Building Bazley's bound for ¹A₁, ³E and ¹E in He₄H⁷⁺ (square pyramid, R = 1.25 bohr)

Two electrons move in the continuum around fixed nuclei: H is the apex of a square pyramid with every edge R, and He(1), He(2), He(3) and He(4) go round its base, where R = 1.25. In atomic units Ĥ = h₁ + h₂ + 1/r₁₂, with h = −∇²/2 − 1/r_H − 2/r_He(1) − 2/r_He(2) − 2/r_He(3) − 2/r_He(4). Energies omit the nuclear repulsion, 4·2/1.25 + 4·4/1.25 + 2·4/1.768 ≈ 23.725. The point group is C4v, with H at (0, 0, 0.79) and He(1) at (0.88, 0, −0.10) and the others placed by symmetry. In each of the sectors ¹A₁ (totally symmetric), ³E (transforming like x) and ¹E, the levels are E₀ ≤ E₁ ≤ …, with each multiplet counted once. Which configurations carry the lower bound on E₀?

Bounds are rounded outwards (lower ones down, upper ones up). Gaps and percentages come from the printed numbers.

The states of h below −2.1 are counted by the eigenvalues above 1 of its Birman–Schwinger kernel. Expanding that in 1925 Sturmians, with a bound on the rest, shows that eigenvalue number 27 is at most 0.966, so there are only 26: 8×a₁ + 6×e + 3×b₁ + 3×b₂. Gaussian orbitals |i⟩ approximate those, and 3×e + 2×a₁ + b₂ more, marked °, allow for correlation. Bounds on their residuals prove h ≥ Σ eᵢ|i⟩⟨i| − 2.1(1 − P), where P projects on all 35. These are the main ones used below, with their radius about the centre of charge, their mean inverse distance from each kind of centre (which shows where they sit) and their e:

orbital | √⟨r²⟩ | ⟨1/r_H⟩ | ⟨1/r_He(1)⟩ | e
1a₁ | 0.878 | 1.05 | 1.14 | −8.277
1e | 1.07 | 0.82 | 1.15 | −6.710
2a₁ | 1.16 | 1.46 | 0.82 | −5.436
1b₁ | 1.21 | 0.74 | 1.17 | −5.337
3a₁ | 1.5 | 0.76 | 0.78 | −4.262
1b₂ | 1.5 | 0.66 | 0.77 | −3.995
4a₁ | 1.6 | 0.81 | 0.69 | −3.818
2e | 1.6 | 0.77 | 0.69 | −3.714
3e | 2.1 | 0.52 | 0.60 | −3.275
6a₁ | 2.7 | 0.52 | 0.50 | −2.508
7e° | 1.9 | 0.67 | 0.81 | −1.826

Without repulsion a configuration has its bare energy, the sum of its e. A state with an electron outside P is only known to lie above −8.277 − 2.1 = −10.377, a ceiling on every bound from these orbitals. Bazley's projection restores part of the repulsion: by Cauchy–Schwarz, 1/r₁₂ is at least the operator that is (Q r₁₂ Q)⁻¹ on a set Q of configurations and 0 elsewhere, so that replacement lowers every level. A bound is set either by an eigenvalue of the matrix inside Q or by something left outside. Q starts from the lowest configuration. Each later step adds the lowest one outside if that holds the bound down, and otherwise the one that gains most at that step. The first few give a certificate: with their bare energies D on a diagonal and a rounded matrix M ≥ Q r₁₂ Q, completing squares in D + M⁻¹ − x leaves as many negative ones as there are eigenvalues below x. That is done with the exact M⁻¹ and shown rounded, without terms under 0.0005, and rounding M and x can leave it a little below the table's row for the same configurations. The conclusions use each table's last row, and not these short certificates.

¹A₁ has 10·11/2 (a₁⊗a₁) + 9·10/2 (e⊗e) + 3·4/2 (b₁⊗b₁) + 4·5/2 (b₂⊗b₂) = 116 configurations. From above, 128 correlated Gaussians give −15.5124, which leaves 1.0416 to recover from bare (1a₁)².

added to Q | its bare energy | bound set by | E₀ ≥ | recovered
(1a₁)² | −8.277 − 8.277 = −16.554 | Q's matrix | −15.680 | 83.9%
(1e)² | −6.710 − 6.710 = −13.420 | Q's matrix | −15.633 | 88.4%
1a₁ 3a₁ | −8.277 − 4.262 = −12.539 | Q's matrix | −15.610 | 90.6%
(2a₁)² | −5.436 − 5.436 = −10.872 | Q's matrix | −15.602 | 91.4%
1e 3e | −6.710 − 3.275 = −9.985 | Q's matrix | −15.597 | 91.9%
1a₁ 4a₁ | −8.277 − 3.818 = −12.095 | Q's matrix | −15.593 | 92.3%
(1b₁)² | −5.337 − 5.337 = −10.674 | Q's matrix | −15.589 | 92.6%
all 116 |  | Q's matrix | −15.551 | 96.3%

For the first three, with x = −15.611:

rows of M | rows of M⁻¹, to four decimals | diagonal of D + M⁻¹ − x
1.145  −0.327  −0.268 | 0.9631  0.2089  0.1283 | 0.0201
−0.327  1.347  0.261 | 0.2089  0.8122  −0.0983 | 3.0032
−0.268  0.261  1.587 | 0.1283  −0.0983  0.6679 | 3.7399

The quadratic form is about 3.740(v₃ + 0.034v₁ − 0.026v₂)² + 3.001(v₂ + 0.071v₁)² + 0.0006v₁². Outside Q nothing is below 1a₁ 2a₁ at −13.713, so E₀ ≥ −15.611, against the table's −15.610.

³E has 10·9 (a₁⊗e) + 9·3 (e⊗b₁) + 9·4 (e⊗b₂) = 153 configurations. From above, 128 correlated Gaussians give −14.2567, which leaves 0.7303 to recover from bare 1a₁ 1e.

added to Q | its bare energy | bound set by | E₀ ≥ | recovered
1a₁ 1e | −8.277 − 6.710 = −14.987 | Q's matrix | −14.326 | 90.5%
1e 3a₁ | −6.710 − 4.262 = −10.972 | Q's matrix | −14.308 | 93.0%
1e 1b₁ | −6.710 − 5.337 = −12.047 | Q's matrix | −14.301 | 93.9%
1a₁ 3e | −8.277 − 3.275 = −11.552 | Q's matrix | −14.296 | 94.6%
1a₁ 7e° | −8.277 − 1.826 = −10.103 | Q's matrix | −14.290 | 95.4%
1e 1b₂ | −6.710 − 3.995 = −10.705 | Q's matrix | −14.287 | 95.9%
1e 6a₁ | −6.710 − 2.508 = −9.218 | Q's matrix | −14.284 | 96.3%
all 153 |  | Q's matrix | −14.267 | 98.6%

For the first three, with x = −14.302:

rows of M | rows of M⁻¹, to four decimals | diagonal of D + M⁻¹ − x
1.513  −0.294  −0.191 | 0.6908  0.1081  0.0702 | 0.0058
−0.294  1.810  0.105 | 0.1081  0.5714  −0.0229 | 3.9014
−0.191  0.105  1.717 | 0.0702  −0.0229  0.5916 | 2.8466

The quadratic form is about 3.901(v₂ + 0.028v₁ − 0.006v₃)² + 2.846(v₃ + 0.025v₁)² + 0.0011v₁². Outside Q nothing is below 1e 2a₁ at −12.146, so E₀ ≥ −14.302, against the table's −14.301.

¹E has 10·9 (a₁⊗e) + 9·3 (e⊗b₁) + 9·4 (e⊗b₂) = 153 configurations. From above, 128 correlated Gaussians give −13.8373, which leaves 1.1497 to recover from bare 1a₁ 1e.

added to Q | its bare energy | bound set by | E₀ ≥ | recovered
1a₁ 1e | −8.277 − 6.710 = −14.987 | Q's matrix | −14.035 | 82.8%
1e 1b₁ | −6.710 − 5.337 = −12.047 | Q's matrix | −13.998 | 86.0%
1a₁ 3e | −8.277 − 3.275 = −11.552 | Q's matrix | −13.979 | 87.7%
1a₁ 7e° | −8.277 − 1.826 = −10.103 | Q's matrix | −13.962 | 89.2%
1e 1b₂ | −6.710 − 3.995 = −10.705 | Q's matrix | −13.955 | 89.8%
1e 4a₁ | −6.710 − 3.818 = −10.528 | Q's matrix | −13.948 | 90.4%
2a₁ 2e | −5.436 − 3.714 = −9.150 | Q's matrix | −13.943 | 90.8%
all 153 |  | Q's matrix | −13.902 | 94.4%

For the first three, with x = −13.98:

rows of M | rows of M⁻¹, to four decimals | diagonal of D + M⁻¹ − x
1.051  −0.263  −0.226 | 1.0278  0.2135  0.1066 | 0.0208
−0.263  1.257  0.018 | 0.2135  0.8400  0.0155 | 2.7730
−0.226  0.018  2.144 | 0.1066  0.0155  0.4775 | 2.9055

The quadratic form is about 2.906(v₃ + 0.037v₁ + 0.005v₂)² + 2.773(v₂ + 0.077v₁)² + 0.0006v₁². Outside Q nothing is below 1e 2a₁ at −12.146, so E₀ ≥ −13.98, against the table's −13.979.

Taking out of the full Q every configuration with an orbital of one symmetry lowers the bounds by:

orbitals | ¹A₁ | ³E | ¹E
a₁ | 1.003 (to bare (1a₁)²) | 0.720 (to bare 1a₁ 1e) | 1.085 (to bare 1a₁ 1e)
e | 0.064 | 0.720 (to bare 1a₁ 1e) | 1.085 (to bare 1a₁ 1e)
b₁ | 0.004 | 0.010 | 0.044
b₂ | 0.002 | 0.007 | 0.022

The full bounds took 45 s. In the vector that attains each (uncertified), the slack comes from the projected repulsion and from replacing h by e. Those two parts reach from the unrounded bound up to that vector's own true energy, and so need not add up to the gap to the Gaussians' upper bound. That gap is also given relative to the ionization energy (the ion's ground energy, from a separate trial function, less this level's upper bound: −8.276 + 15.512 = 7.236 for ¹A₁, −8.276 + 14.256 = 5.980 for ³E, −8.276 + 13.837 = 5.561 for ¹E).

sector | leading weights | true − projected repulsion | ⟨h₁ + h₂⟩ − bare | gap
¹A₁ | (1a₁)² 0.987, (1e)² 0.0082, 1a₁ 3a₁ 0.0026 | 0.9998 − 0.9579 = 0.0419 | 0.0028 | 0.0386 (0.53%)
³E | 1a₁ 1e 0.996, 1e 3a₁ 0.0011, 1e 1b₁ 0.00091 | 0.7153 − 0.7075 = 0.0078 | 0.0027 | 0.0103 (0.17%)
¹E | 1a₁ 1e 0.986, 1e 1b₁ 0.0075, 1a₁ 3e 0.0028 | 1.1116 − 1.0373 = 0.0743 | 0.0035 | 0.0647 (1.2%)